The transverse-field Ising model on a polyhedron of 6 triangles and 2 quadrilaterals, at Γ = 4

With Pauli matrices on 7 sites, H = C − Γ Σ Xᵢ and C = Σ J ZᵢZⱼ over 13 bonds:
J = 2 on 1–2, 3–6, 4–5, 6–7
J = −1 on 1–6, 1–7, 2–3, 2–6, 3–4, 3–7, 4–6, 5–6, 5–7
Bound the lowest energy E₀.

Bounds are rounded outwards (lower ones down, upper ones up), and the values g(b) are rounded down before they are summed. Errors come from the printed bounds.

C is least, −9, in 8 configurations, such as {2,4,6} down, which frustrates 1–6, 2–3, 3–4, 5–6. So −9 − 7×4 = −37 ≤ E₀ ≤ −28, the energy with every X = 1. Give each site half of its bonds' energy, of size at most ½Σ|J|. Xᵢ anticommutes with that, so E₀ ≥ −4×√(4² + 2²) − 2×√(4² + 2.5²) − √(4² + 4²) ≥ −32.980.

No off-diagonal element is positive, so E₀ ≥ min Hψ/ψ over configurations, for any ψ > 0 (Barta). Take ψ = r^(C/2) with r = 0.897. If flipping site i raises C by 2bᵢ, then Hψ/ψ = Σ g(bᵢ) with g(b) = −b/2 − 4×0.897ᵇ, which is at least −5.677 at b = 8, −5.084 at 6, −4.823 at 5, −4.59 at 4, −4.387 at 3, −4.219 at 2, −4.088 at 1, −4 at 0, −3.96 at −1, −3.972 at −2, −4.043 at −3, −4.179 at −4, −4.389 at −5, −4.68 at −6, −5.544 at −8. The worst configuration at each value of C:
C | configurations | down spins of the worst | Hψ/ψ
−9 | 8 | {2,4,6} | g(5) + g(4) + 4g(2) + g(1) ≥ −30.377
−7 | 4 | {2,3,4} | 2g(4) + g(3) + 2g(2) + g(0) + g(−1) ≥ −29.965
−5 | 16 | {1,2,4,6} | g(6) + g(3) + 2g(2) + g(1) + 2g(−2) ≥ −29.941
−3 | 16 | {1,3,4} | g(4) + 2g(2) + g(1) + 2g(0) + g(−3) ≥ −29.159
−1 | 26 | {1,2,4,5,6} | g(8) + 2g(1) + 4g(−2) ≥ −29.741
1 | 24 | {1,2,3,4} | g(4) + g(3) + g(2) + 2g(−2) + g(−3) + g(−4) ≥ −29.362
5 | 16 | {1,2,3,5} | g(2) + g(1) + g(0) + 2g(−2) + g(−4) + g(−5) ≥ −28.819
7 | 12 | {1,2,4} | g(4) + g(0) + g(−1) + g(−3) + 2g(−4) + g(−6) ≥ −29.631
9 | 4 | {1…5} | g(3) + 2g(−2) + 3g(−4) + g(−5) ≥ −29.257
15 | 2 | {1,2,4,5} | 2g(−3) + 4g(−4) + g(−8) ≥ −30.346
So Barta's bound is E₀ ≥ −30.377.

The eigenvector certifies −29.42115 ≤ E₀ ≤ −29.42114. It has mean X ≈ 0.95, and weight ≈ 0.16 on the 8 minima of C. Optimized Barta and Rayleigh bounds, with sizes counted after symmetry, and errors from that upper end relative to the 1.42114 that it gains below −28:
  log ψ ∝ C (1 parameter): −30.368 (67%) and −29.406 (1.1%)
  a weight per bond (5 parameters): −29.987 (40%) and −29.4162 (0.35%)
  + ZᵢZⱼ at distance 2 (8 parameters): −29.488 (4.7%) and −29.42107 (<0.01%)
  + any function of each bᵢ (18 parameters): −29.4276 (0.45%) and −29.42114 (<0.01%)
Minimizing ⟨H⟩ subject only to ⟨O†O⟩ ≥ 0 needs no enumeration. It gives −29.458 (2.6%; 27 moments) with O spanned by 1 and single Paulis, −29.458 (2.6%; 54 moments) with bond ZZ too and −29.42117 (<0.01%; 256 moments, 0.1 s) with all bond strings.

The two simple lower bounds at other fields, each retuned, with wC shared out among the sites and the rest bounded by C's minimum:
Γ | w | anticommutation ≥ | r | Barta ≥ | E₀ ≤
0.25 | 0.05 | −10.51 | 0.602 | −9.57 | −9.16
1 | 0.25 | −15.00 | 0.75 | −12.56 | −11.38
3 | 0.75 | −26.99 | 0.8712 | −23.96 | −22.84
10 | 1 | −72.18 | 0.9536 | −71.07 | −70.59